Random isotopes in a harmonic Lieb lattice: the zero-point energy

Atoms of mass 1 (A) and 1/4 (B) on the infinite Lieb lattice (A sites at the corners of squares and B sites on their edges) have one displacement x each. An A site (1/3 of all) has 4 neighbours, and a B site has 2 neighbours. A bond costs ½K(x_i − x_j)², with K = 1. Independently, with probability 1/4, each atom has its mass multiplied by 3.
Bound the quantum ground-state energy per atom, e, with ħ = 1.

Bounds and ranges, including those in percent, are rounded outwards (lower ends down, upper ends up). Gaps and other percentages come from the printed bounds.

Let ξ = 1 or 1/3 be the factor on an atom's inverse mass, so that ξ_k = ⟨ξᵏ⟩ = 5/6, 7/9, 41/54, 61/81. With D the force-constant matrix in mass-weighted coordinates, e = ½ tr √D per atom. This is 1.20912 to 1.20917 if every ξ = 1, and 0.69808 to 0.69812 if every ξ = 1/3. It is jointly concave in the ξ's and, as a trace norm, jointly convex in their square roots. By Jensen's inequality, the uniform crystal with ξ = 5/6 gives e ≤ 1.1039, and that with ξ = 0.7998 ≤ ⟨√ξ⟩² gives e ≥ 1.0813. The latter is also the energy of two pure domains, up to rounding.

At most μ₀ = 1 mode per atom can have ω > 0. The moments μ_k = tr Dᵏ per atom are sums over closed walks on the atoms. Staying has the weight 4/m on A and 2/m on B, and stepping along a bond −K/m. Using one atom j times brings a factor ξ_j:
μ₁ = (20/3)ξ₁ = 50/9
μ₂ = 48ξ₂ + (32/3)ξ₁² = 1208/27
μ₃ = (1088/3)ξ₃ + 192ξ₁ξ₂ = 32384/81
μ₄ = 2816ξ₄ + (5120/3)ξ₁ξ₃ + (2176/3)ξ₂² + (512/3)ξ₁²ξ₂ = 906752/243

Now 2e sums ω over the modes, and μ_k sums ω²ᵏ. By Hölder's inequality, e ≤ ½√(μ₀μ₁) ≤ 1.1786 and e ≥ ½√(μ₁³/μ₂) ≥ 0.9788. Polynomials that are nonnegative for ω ≥ 0 and have no odd power beyond ω, summed over the modes, do better:
(ω − 1.5)²(ω − 3)²(ω² + 9ω + 24.75) = ω⁶ − 27ω⁴ + 379.6875ω² − 820.125ω + 501.1875 ≥ 0, so 1640.25e ≤ 501.1875μ₀ + 379.6875μ₁ − 27μ₂ + μ₃, or e ≤ 1.0989.
ω(ω − 2)²(ω − 3)²(31ω³ + 310ω² + 1111ω + 1500) = 31ω⁸ − 842ω⁶ + 8623ω⁴ − 50004ω² + 54000ω ≥ 0, so 108000e ≥ 50004μ₁ − 8623μ₂ + 842μ₃ − 31μ₄, or e ≥ 1.0459.

Such polynomials with n double roots need the moments up to μ_2n, and the best roots are Gauss nodes. The moments are exact, from an expansion in the fluctuations of ξ with the listed number of terms.
n | μ_2n/μ_(2n−1) | terms | e ≥ | e ≤ | gap/upper bound | seconds from n − 1 to n
2 | 9.33 | 52 | 1.048 | 1.098 | 4.6% | 0.002
3 | 9.76 | 224 | 1.0673 | 1.0890 | 2.0% | 0.003
4 | 10.1 | 854 | 1.0757 | 1.0855 | 0.90% | 0.004
5 | 10.3 | 3342 | 1.0785 | 1.0846 | 0.56% | 0.01
6 | 10.5 | 12020 | 1.0804 | 1.0839 | 0.32% | 0.03
8 | 10.7 | 160576 | 1.08182 | 1.08344 | 0.15% | 0.5
10 | 10.9 | 2063790 | 1.08236 | 1.08326 | 0.083% | 10
In all, 1.08236 ≤ e ≤ 1.08326.

The random mixture lies 0.08% to 0.18% above two pure domains, so zero-point motion strictly favours demixing. At other probabilities, with n = 9 or the domains for the lower bound:
probability | μ₁ | μ₂ | e ≥ | e ≤ | excess over domains
0.1 | 56/9 | 35792/675 | 1.15810 | 1.15909 | 0.003% to 0.093%
0.5 | 40/9 | 848/27 | 0.95464 | 0.95613 | 0.1% to 0.3%
0.75 | 10/3 | 56/3 | 0.82618 | 0.82783 | 0.03% to 0.25%
0.9 | 8/3 | 848/75 | 0.74918 (domains) | 0.75031 | at most 0.16%